Bound states of a waveguide link with two leads

· · ← A · · ·
· · · B C · ·
← D E F G · ·
· H · I J K L
· · · · · M ·

The lettered columns are 3, 2, 3, 2, 3 and 3 wide, and the rows, from the top, 2, 2, 3, 2 and 2 high. Each arrow continues its row or column to infinity. With hard walls, bound the eigenvalues λₙ of −∇² below the continuum.

Bounds are rounded outwards (lower ones down, upper ones up). Gaps and binding energies come from the printed numbers.

The leads are 2 and 3 wide, so the continuum's edge is π²/9 = 1.096623. Hersch's method gives each shared border its own number p, and adds p∫ψ² over that border to the energy on one side and −p∫ψ² on the other, which changes nothing in total. Each piece then separates into intervals with these Robin coefficients at their ends (∞ at walls), and λ₁ is at least the lowest piece's level. The table gives each interval's two coefficients and its ground state, with rounded constants and coordinates measured within the piece, and adds up the exact levels, each rounded down.

piece | x ends: ground state | y ends: ground state | level ≥
A | (1.42, ∞): sin(0.865(3−x)) | (−0.67, ∞): sinh(0.523(2−y)) | 0.747 − 0.274 = 0.473
B | (∞, 0.47): sin(0.717x) | (−0.34, 0.67): sinh(0.227(2−y) + 0.35) | 0.514 − 0.052 = 0.462
C | (−0.47, ∞): sin(0.211(2−x)) | (−0.18, ∞): sin(0.650(2−y)) | 0.044 + 0.423 = 0.467
D | (0.8, −0.44): sinh(0.418x + 0.58) | (0.86, ∞): sin(0.798(3−y)) | −0.175 + 0.636 = 0.461
E | (0.44, −0.77): cosh(0.789x + 0.63) | (∞, ∞): sin(πy/3) | −0.623 + 1.096 = 0.473
F | (0.77, 0.24): sin(0.488x + 0.56) | (0.48, 0.34): cos(0.472y − 0.79) | 0.237 + 0.223 = 0.460
G | (−0.24, ∞): sin(0.593(2−x)) | (0.18, 0.18): cos(0.332y − 0.50) | 0.351 + 0.109 = 0.460
H | (∞, ∞): sin(πx/3) | (∞, −0.86): sinh(0.790y) | 1.096 − 0.625 = 0.471
I | (∞, 0.28): sin(0.658x) | (∞, −0.48): sin(0.173y) | 0.432 + 0.029 = 0.461
J | (−0.28, 0.88): sin(0.195(2−x) + 0.22) | (∞, −0.18): sin(0.650y) | 0.038 + 0.423 = 0.461
K | (−0.88, 1.41): sinh(0.878(3−x) + 0.73) | (0.86, ∞): sin(1.11(2−y)) | −0.771 + 1.241 = 0.470
L | (−1.41, ∞): sinh(1.41(3−x)) | (∞, ∞): sin(πy/2) | −1.987 + 2.467 = 0.480
M | (∞, ∞): sin(πx/3) | (∞, −0.86): sinh(0.790y) | 1.096 − 0.625 = 0.471

The lead at D, with p = −0.8, has π²/9 − 0.8² ≥ 0.456 and the lead at A, with p = −1.42, has π²/4 − 1.42² ≥ 0.451. So λ₁ ≥ 0.451.

Cutting off a lead 1.5 widths down with a Robin wall of coefficient κ leaves a tail that costs at least its threshold minus κ². So λₙ is at least the smaller of that and the cut region's n-th level, which finite elements bound by Lehmann–Goerisch. The same functions, with tails that decay at the rate κ, give upper bounds. Binding is the edge minus the upper bound.

n | widest lead's κ | lower | upper | binding/edge | gap/binding
1 | 0.7735 | 0.498127 | 0.498132 | 54.6% | 0.00084%
2 | 0.4275 | 0.913724 | 0.913767 | 16.7% | 0.024%
3 | 0.2516 | 1.03326 | 1.03329 | 5.78% | 0.047%

Neumann cuts at the arrows' tails (Robin ones in narrower leads) leave level 4 at or above 1.283, so exactly three levels lie below the edge. The maps give the trial probabilities in percent (uncertified), with the sign of ψ, or ± where both signs matter.

n = 1, with under 1% in the leads:
 ·  ·  1  ·  ·  ·
 ·  · 12  4  ·  ·
<1  3 54 16  ·  ·
<1  ·  7  3 <1 <1
 ·  ·  ·  · <1  ·

n = 2, with 14% in the leads:
  ·   ·  <1   ·   ·   ·
  ·   ·  −1  <1   ·   ·
+64 +10  ±1  −1   ·   ·
 +9   ·  <1  <1  <1  <1
  ·   ·   ·   ·  <1   ·

n = 3, with under 1% in the leads:
  ·   ·  +8   ·   ·   ·
  ·   · +33  +6   ·   ·
 <1  <1 ±19  ±8   ·   ·
 <1   · −16  −9  −1  <1
  ·   ·   ·   ·  <1   ·